Three quarks of masses 1, 3/2 and 5 with linear forces alone

In the 3D continuum (ħ = 1), with no exchange symmetry imposed, H = p₁²/2 + p₂²/3 + p₃²/10 + Σ rᵢⱼ. Bound the lowest energy E at zero total momentum.

Final and intermediate bounds are rounded outwards (lower ones down, upper ones up), with their coefficients rounded in the safe direction. Gaps come from the printed numbers.

1. Sharing the kinetic energy. Each of these momenta is conjugate to its pair's separation, and is squared using p₁ + p₂ + p₃ = 0:
k₁₂ = 0.57p₁ − 0.43p₂, k₁₂² = 0.57p₁² + 0.43p₂² − 0.2451p₃²
k₁₃ = 2p₁/3 − p₃/3, k₁₃² = 2p₁²/3 − 2p₂²/9 + p₃²/3
k₂₃ = 2p₂/3 − p₃/3, k₂₃² = −2p₁²/9 + 2p₂²/3 + p₃²/3
The kinetic energy is at least 0.527k₁₂² + 0.396k₁₃² + 0.291k₂₃², term by term:
p₁²: 0.57·0.527 + (2/3)·0.396 − (2/9)·0.291 ≤ 1/2
p₂²: 0.43·0.527 − (2/9)·0.396 + (2/3)·0.291 ≤ 1/3
p₃²: −0.2451·0.527 + (1/3)·0.396 + (1/3)·0.291 ≤ 0.1

2. The pairs. H is at least the sum of three pair Hamiltonians, each its ak² plus its potential. If φu > 0 and Q = r(h − ε)(φu)/φ ≥ 0, then h ≥ ε, by Barta's inequality. The polynomial u is the series solution of Q = 0, cut off and rounded down.
As 0.527 ≥ 1/1.90, pair 12 is at least h/1.90, with h = −∇² + 1.90r.
ε = 3.48, φ = exp(−2.4r): Q = −ru″ − (2 − 4.8r)u′ + (4.8 − 9.24r + 1.9r²)u.
Then u = 1 + 2.4r + 2.3r² + 1.07r³ gives Q ≥ 0.004r² + 3.852r³ − 5.517r⁴ + 2.033r⁵ ≥ 0, as 5.517² ≤ 4·3.852·2.033.
As 0.396 ≥ 1/2.53, pair 13 is at least h/2.53, with h = −∇² + 2.53r.
ε = 4.22, φ = exp(−2.6r): Q = −ru″ − (2 − 5.2r)u′ + (5.2 − 10.98r + 2.53r²)u.
Then u = 1 + 2.6r + 2.67r² + 1.30r³ gives Q ≥ 0.04r + 0.034r² + 4.301r³ − 7.519r⁴ + 3.289r⁵ ≥ 0, as 7.519² ≤ 4·4.301·3.289.
As 0.291 ≥ 1/3.44, pair 23 is at least h/3.44, with h = −∇² + 3.44r.
ε = 5.18, φ = exp(−2.9r): Q = −ru″ − (2 − 5.8r)u′ + (5.8 − 13.59r + 3.44r²)u.
Then u = 1 + 2.9r + 3.34r² + 1.84r³ gives Q ≥ 0.01r + 0.065r² + 7.273r³ − 13.52r⁴ + 6.329r⁵ ≥ 0, as 13.52² ≤ 4·7.273·6.329.
So E ≥ 3.48/1.90 + 4.22/2.53 + 5.18/3.44 ≥ 5.005.

3. A Gaussian. Take ψ = exp(−(2r₁₂² + 3r₁₃² + 4r₂₃²)/2), and read its coefficients as conductances, with Laplacian
L = [5, −2, −3; −2, 6, −4; −3, −4, 7].
With node 3 grounded, its inverse is [6, 2; 2, 5]/26.
The resistances Rᵢⱼ are 7 (12), 6 (13) and 5 (23), over 26. Each component of rᵢⱼ has the variance Rᵢⱼ/2, so ⟨r⟩ = 2√(R/π) and ⟨1/r⟩ = 2/√(πR), while ⟨pᵢ²⟩ = 3Lᵢᵢ/2. The kinetic energy is (3/4)(5 + 6/(3/2) + 7/5) = 7.8, and Σ⟨r⟩ = 2(√7 + √6 + √5)/√(26π) ≤ 1.6224.

4. The upper bound. Stretching that state by t gives ⟨H⟩ ≤ 7.8/t² + 1.6224t. At t = 2.1, E ≤ 5.176.

Result: 5.005 ≤ E ≤ 5.176. The gap is 9.7% of the trial state's kinetic energy, 7.8/2.1² ≈ 1.77. Exact pair levels, which guided each ε, would give 5.153, and a basis of Gaussians gives 5.162 (both uncertified).

Second case. With no exchange symmetry imposed, H = p₁²/2 + p₂²/3 + p₃²/10 + Σ (rᵢⱼ − 1/(10rᵢⱼ)).

1. Sharing the kinetic energy. As in the last case.

2. The pairs.
As 0.527 ≥ 1/1.90, pair 12 is at least h/1.90, with h = −∇² − 0.19/r + 1.90r.
ε = 3.28, φ = exp(−2.4r): Q = −ru″ − (2 − 4.8r)u′ + (4.61 − 9.04r + 1.9r²)u.
Then u = 1 + 2.3r + 2.1r² + 0.91r³ gives Q ≥ 0.01 + 0.003r + 0.029r² + 2.68r³ − 4.24r⁴ + 1.72r⁵ ≥ 0, as 4.24² ≤ 4·2.68·1.72.
As 0.396 ≥ 1/2.53, pair 13 is at least h/2.53, with h = −∇² − 0.253/r + 2.53r.
ε = 3.92, φ = exp(−2.7r): Q = −ru″ − (2 − 5.4r)u′ + (5.147 − 11.21r + 2.53r²)u.
Then u = 1 + 2.57r + 2.64r² + 1.31r³ gives Q ≥ 0.007 + 0.05579r + 0.1003r² + 4.872r³ − 8.006r⁴ + 3.314r⁵ ≥ 0, as 8.006² ≤ 4·4.872·3.314.
As 0.291 ≥ 1/3.44, pair 23 is at least h/3.44, with h = −∇² − 0.344/r + 3.44r.
ε = 4.73, φ = exp(−3r): Q = −ru″ − (2 − 6r)u′ + (5.656 − 13.73r + 3.44r²)u.
Then u = 1 + 2.82r + 3.18r² + 1.73r³ gives Q ≥ 0.016 + 0.05992r + 0.1074r² + 6.964r³ − 12.82r⁴ + 5.951r⁵ ≥ 0, as 12.82² ≤ 4·6.964·5.951.
So E ≥ 3.28/1.90 + 3.92/2.53 + 4.73/3.44 ≥ 4.650.

3. A Gaussian. Take ψ = exp(−(2r₁₂² + 3r₁₃² + 4r₂₃²)/2), and read its coefficients as conductances, with Laplacian
L = [5, −2, −3; −2, 6, −4; −3, −4, 7].
With node 3 grounded, its inverse is [6, 2; 2, 5]/26.
The resistances Rᵢⱼ are 7 (12), 6 (13) and 5 (23), over 26. The kinetic energy is (3/4)(5 + 6/(3/2) + 7/5) = 7.8, Σ⟨1/r⟩ = 2√(26/π)·(1/√7 + 1/√6 + 1/√5) ≥ 7.0966, and Σ⟨r⟩ = 2(√7 + √6 + √5)/√(26π) ≤ 1.6224.

4. The upper bound. Stretching that state by t gives ⟨H⟩ ≤ 7.8/t² + 1.6224t − 0.70966/t. At t = 2.06, E ≤ 4.836.

Result: 4.650 ≤ E ≤ 4.836. The gap is 10.1% of the trial state's kinetic energy, 7.8/2.06² ≈ 1.84. Exact pair levels would give 4.802, and a basis of Gaussians gives 4.815 (both uncertified).